Three electrons on a sphere around a monopole

Three electrons move on a continuous sphere of radius R = 5 bohr, pierced evenly by four flux quanta (all Landau levels, no Zeeman term). In units of R and ħ²/mR², and with kinetic momenta π, H = Σ½πᵢ² + ΣV over three pairs, with V = 5/r along the chord r. E is the lowest level with S = 1/2, L = 1.

Bounds are rounded outwards (lower ones down, upper ones up). Gaps come from the printed numbers.

Shells l = 2, 3, 4, 5, … have energies 1, 4, 8, 13, … This symmetry first occurs in the configuration (2)³, and has 1, 3, 3, 2, 1, 6, 1, … multiplets at kinetic energies 3, 6, 9, 10, 12, 13, 15, … So r ≤ 2 gives E ≥ 3 + 3 × 2.5 = 10.5.

In Legendre polynomials 1/r = ΣPₖ and r = 4/3 − (4/5)P₁ − (4/21)P₂ − (4/45)P₃ − (4/77)P₄ − … By exchange symmetry and angular momentum J, that state and the first of some other symmetries have these numbers of pairs.
pair | J | ⟨1/r⟩ = ⟨P₀⟩ + ⟨P₁⟩ + … | ⟨r⟩ | S = 1/2, L = 1 | S = 3/2, L = 1 | S = 3/2, L = 3 | S = 1/2, L = 3
(2)², antisymmetric | 1 | 1 − 5/9 + 1/7 + 0 − 1/189 = 110/189 | 520/297 | 7/10 | 8/5 | 3/5 | 6/5
(2)², antisymmetric | 3 | 1 + 0 − 8/49 − 5/196 − 1/1764 = 715/882 | 2210/1617 | 4/5 | 7/5 | 12/5 | 3/10
(2)², symmetric | 2 | 1 − 1/3 − 3/49 + 2/49 + 1/441 = 286/441 | 2600/1617 | 3/2 | 0 | 0 | 3/7
(2)², symmetric | 4 | 1 + 4/9 + 4/49 + 1/196 + 1/15876 ≈ 1.5312 | 0.96177 | 0 | 0 | 0 | 15/14
For S = 1/2, L = 1, first order is 3 + 5 × (0.4074 + 0.6485 + 0.9728), so E ≤ 13.144. Bazley's V ≥ Π(ΠV⁻¹Π)⁻¹Π, with Π projecting on this configuration, puts 1/⟨r⟩ for ⟨1/r⟩, giving 3 + 5 × (0.3998 + 0.5853 + 0.9329) ≈ 12.590, but the untouched levels start at 6, so only that much is proved.

Projecting V + c on all products under a kinetic cut leaves the others above cut − 3c. For example 1/(V + 7.7) ≈ 0.0840 − 0.0220P₁ − 0.0131P₂ − 0.00871P₃ − … Against Rayleigh–Ritz there, relative to the Coulomb shift 9.86:
cut | multiplets | c | lower | upper | gap | time
10 | 7 | 0 | 10.000 | 12.898 | 29% | 50 ms
16 | 17 | 1 | 12.852 | 12.869 | 0.17% | 0.13 s
24 | 39 | 3.7 | 12.8585 | 12.8620 | 0.035% | 0.37 s
36 | 84 | 7.7 | 12.8599 | 12.8612 | 0.013% | 8.1 s (with set-up for all rows)
At the last cut c = 0 would give 12.8590. Altogether 12.8599 ≤ E ≤ 12.8612. In the trial state's main configurations, the projected (and trial) state has weight 0.954 (0.954) in (2)³, 0.030 (0.030) in (2)²(3), 0.013 (0.013) in (2)(3)² and 0.002 (0.002) in (2)(3)(4), and its pairs average P₁ ≈ −0.345 (−0.345), P₂ ≈ −0.059 (−0.060) and P₃ ≈ 0.052 (0.052).

The same method encloses those other symmetries' lowest levels.
symmetry | first in | first order | lowest level | against E
S = 3/2, L = 1 | (2)³ | 3 + 5 × (0.9312 + 1.1349) ≈ 13.331 | [12.9714, 12.9733] | 0.1102 to 0.1134 above
S = 3/2, L = 3 | (2)³ | 3 + 5 × (0.3492 + 1.9456) ≈ 14.474 | [13.6915, 13.6939] | 0.8303 to 0.8340 above
S = 1/2, L = 3 | (2)³ | 3 + 5 × (0.6984 + 0.2432 + 0.2779 + 1.6406) ≈ 17.301 | [14.404, 14.421] | 1.5428 to 1.5611 above